Weighted clusters for the spin-1/2 Heisenberg model on a four-coordinated tetragonal net, J = (1, 0.8)

Spins 1/2 sit on an infinite four-coordinated tetragonal net. Its 3D cell has four sites (A1 to A4), and A3(0,0,1) is A3 shifted by (0,0,1) cells. Each cell's eight bonds form two symmetry classes:
class 1, J₁ = 1: A1–A3, A1–A3(0,0,1), A2–A4, A2–A4(0,0,1) (making chains)
class 2, J₂ = 0.8: A1–A2, A1–A4(0,−1,2), A2–A3(−1,0,−1), A3–A4(1,−1,−1) (making chains)
H = Σ J Sᵢ·Sⱼ counts each bond once, with ħ = 1. Bound the ground-state energy per site, e.

Bounds are rounded outwards (lower ones down, upper ones up). Unless stated otherwise, gaps and percentages come from the printed numbers.

Let c₁, c₂ be the means of ⟨S·S⟩ over each class. Then e = c₁ + 0.8 c₂. Adding angular momenta shows 2c₁ + c₂ ≥ −5/4 on a three-arm star (A1, A2, A3, A3(0,0,1)) and 2c₁ + 2c₂ ≥ −3/2 on a four-arm star (A1, A2, A3, A3(0,0,1), A4(0,−1,2)). Multiplying by 0.2 and 0.3 and summing gives e ≥ −0.7000.

Any state bounds e from above. These repeat a unit along the given cell vectors, perhaps with commuting or disjoint gates on top, so that interval arithmetic can evaluate them on the infinite lattice.
optimized unit | repeated by | e ≤
eight unentangled spins | (1,1,0) (1,−1,−1) (0,0,1) | −0.45 + 10⁻⁶
eight spins with 16 commuting gates exp(−iθSᶻSᶻ), one a bond, in local axes | (1,1,0) (1,−1,−1) (0,0,1) | −0.5779
one 16-site cluster | (1,1,1) (1,−1,0) (0,0,2) | −0.5381
one 16-site cluster joined by four 4-site gates | (1,1,0) (1,−1,0) (0,0,2) | −0.5770

For Anderson's cluster bound, spread one cell's total couplings, 4 for c₁ and 3.2 for c₂, over the matching terms in a cluster, to make an operator W. Averaged over its symmetry copies, ⟨W⟩ = 4e in the ground state, so e ≥ λ/4 for its lowest eigenvalue λ. The weights can be tuned, and other terms added with weights that cancel over equivalent places, since neither changes that average. These are six of 47 clusters tried with tuned weights, each the best trade-off of bound and simplicity in its size range, except IV, picked as a weaker contrast:
I, A1 with its four neighbours: A1, A3, A3(0,0,1), A2, A4(0,−1,2)
II, A1 with its four neighbours and two further sites: A1, A3, A3(0,0,1), A2, A4(0,−1,2), A1(0,0,1), A1(0,0,−1)
III, A1 with its four neighbours and six further sites: A1, A3, A3(0,0,1), A2, A4(0,−1,2), A1(0,0,1), A1(0,0,−1), A2(1,0,1), A4(1,−1,0), A2(1,0,2), A4(1,−1,−1)
IV, a class-2 bond with its six neighbours and four further sites: A1, A2, A3, A4(0,0,1), A4, A3(0,0,1), A3(−1,0,−1), A4(0,−1,2), A1(0,0,−1), A2(0,0,1), A1(0,0,1), A2(0,0,−1)
V, A1 with its four neighbours and eight further sites: A1, A3, A3(0,0,1), A2, A4(0,−1,2), A1(0,0,1), A1(0,0,−1), A2(1,0,1), A4(1,−1,0), A2(1,0,2), A4(1,−1,−1), A4, A2(0,−1,2)
VI, a class-1 bond with its six neighbours and six further sites: A1, A3, A1(0,0,−1), A3(0,0,1), A2, A2(1,0,1), A4(1,−1,−1), A4(0,−1,2), A1(0,0,1), A3(0,0,−1), A4(1,−1,0), A4(0,−1,1), A2(0,0,−1), A2(1,0,2)

The table has certified lower bounds on e, with the number of free weights in brackets. The gap is from a row's best bound to the best trial state's energy, relative to that energy's magnitude, 0.5779.
cluster | sites | bonds by class | equal weights | tuned weights | added pair terms | added four-site terms | gap | seconds
I | 5 | 2+2 | −0.6785 | none free | none free | none free | 17% | <0.1
II | 7 | 4+2 | −0.8145 | −0.6777 (1) | −0.6776 (2) | none free | 17% | <0.1
III | 11 | 4+6 | −0.6770 | −0.6549 (3) | −0.6426 (13) | −0.6422 (109) | 11% | 6
IV | 12 | 8+5 | −0.7485 | −0.6641 (5) | −0.6451 (14) | not run | 12% | 0.7
V | 13 | 6+6 | −0.7258 | −0.6488 (4) | −0.6359 (17) | not run | 10% | 1
VI | 14 | 5+8 | −0.6731 | −0.6522 (5) | −0.6422 (26) | not run | 11% | 3
On V, tuned weights close 52% of the gap from −0.7258 and added pair terms 8.7%. The 13 sites of V beat the 14 of VI by 0.0063.

Number the sites of V from 1 to 13. Each row's terms share its weight evenly.
for | terms | equal weight | mean in a ground state of that W | tuned weight
c₁ | 1–2, 1–3 | 4/3 | −0.299 | 2.8
c₁ | 2–7, 3–6 | 4/3 | −0.437 | 1
c₁ | 4–12, 5–13 | 4/3 | −0.678 | 0.2
c₂ | 1–4, 1–5 | 16/15 | −0.235 | 1.6
c₂ | 2–8, 3–9 | 16/15 | −0.359 | 0.8
c₂ | 2–11, 3–10 | 16/15 | −0.359 | 0.8
Equal weights let c₁ be −0.678 on 4–12 but −0.299 on the equivalent 1–2. Tuning gives these two terms the weights 0.10 and 1.4, and both means become −0.379 in a mixture of the tuned W's lowest states. For total Sᶻ = 1/2, 3/2, 5/2, 7/2, 9/2, W's lowest levels are −2.5961, −2.5961, −2.5961, −2.3833, −2.0006, and no other sector goes below the least of them. With these rounded weights, interval Cholesky factorization proves W ≥ −2.5961, so e ≥ −0.6491. The table's −0.6488 comes from a separate certificate, with the weights tuned to seven decimals.

That optimum still tells apart operators that the lattice makes equivalent. Added terms equalize the sets (a), (b) and (c) in turn, each the best of up to four tried, using eight of the 13 further free weights.
set | added terms | mean just before its turn | weight
(a) | S·S on 1–10, 1–11 | 0.200 | −0.221
(a) | S·S on 1–12, 1–13 | 0.177 | −0.782
(a) | S·S on 2–5, 3–4 | 0.218 | 0.611
(a) | S·S on 6–9, 7–8 | 0.249 | 0.392
(b) | S·S on 1–8, 1–9 | 0.197 | −0.493
(b) | S·S on 2–4, 3–5 | 0.224 | 0.34
(b) | S·S on 6–10, 7–11 | 0.240 | 0.237
(b) | S·S on 6–13, 7–12 | 0.224 | −0.084
(c) | S·S on 1–6, 1–7 | 0.192 | 0.065
(c) | S·S on 2–3 | 0.191 | −0.261
(c) | S·S on 8–10, 9–11 | 0.225 | 0.196
The six earlier weights are now 2.931, 1.013, 0.056, 1.604, 0.791, 0.805. With this rounding, W ≥ −2.5457, so e ≥ −0.6365, a gain of 0.0126. With unrounded weights, the three steps bring 72%, 21% and 7% of the gain. The table's −0.6359 comes from a separate certificate, with all 17 free weights tuned to seven decimals.

The best lower bound is the table's entry for V with added pair terms, whose certificate isn't printed. So −0.6359 ≤ e ≤ −0.5779, which is 0.1279 to 0.1859 below the unentangled state's −0.45. Quantum Monte Carlo on 768 sites at temperature 1/40 gives an uncertified −0.5922 ± 0.0001, 75% of the way from the lower bound to the upper.
uncertified mean | optimum of cluster V | best trial state | difference × coefficient in e
c₁ | −0.3664 | −0.3428 | 0.0236
c₂ | −0.3367 | −0.2939 | 0.0342
The last column adds up to 0.0578, which differs from cluster V's gap of 0.0580 owing to rounding.

Retuning cluster V, without added terms, at other values of J₂ gives these bounds, beside its uncertified means:
J₂ | e ≥ | c₁ | c₂
0.2 | −0.4921 | −0.46 | −0.17
0.4 | −0.5329 | −0.44 | −0.24
0.6 | −0.5858 | −0.41 | −0.29
1 | −0.7200 | −0.35 | −0.37
1.2 | −0.7976 | −0.32 | −0.40
1.6 | −0.9660 | −0.27 | −0.44
Used as a trial state at another J₂, the original ground state has energy e + (c₂)(J₂ − 0.8), which can't be below that row's bound. Since e ≤ −0.5779, J₂ = 1.6 gives c₂ ≥ (−0.9660 + 0.5779)/0.8 ≥ −0.486 and J₂ = 0.2 gives c₂ ≤ (−0.4921 + 0.5779)/(−0.6) ≤ −0.143.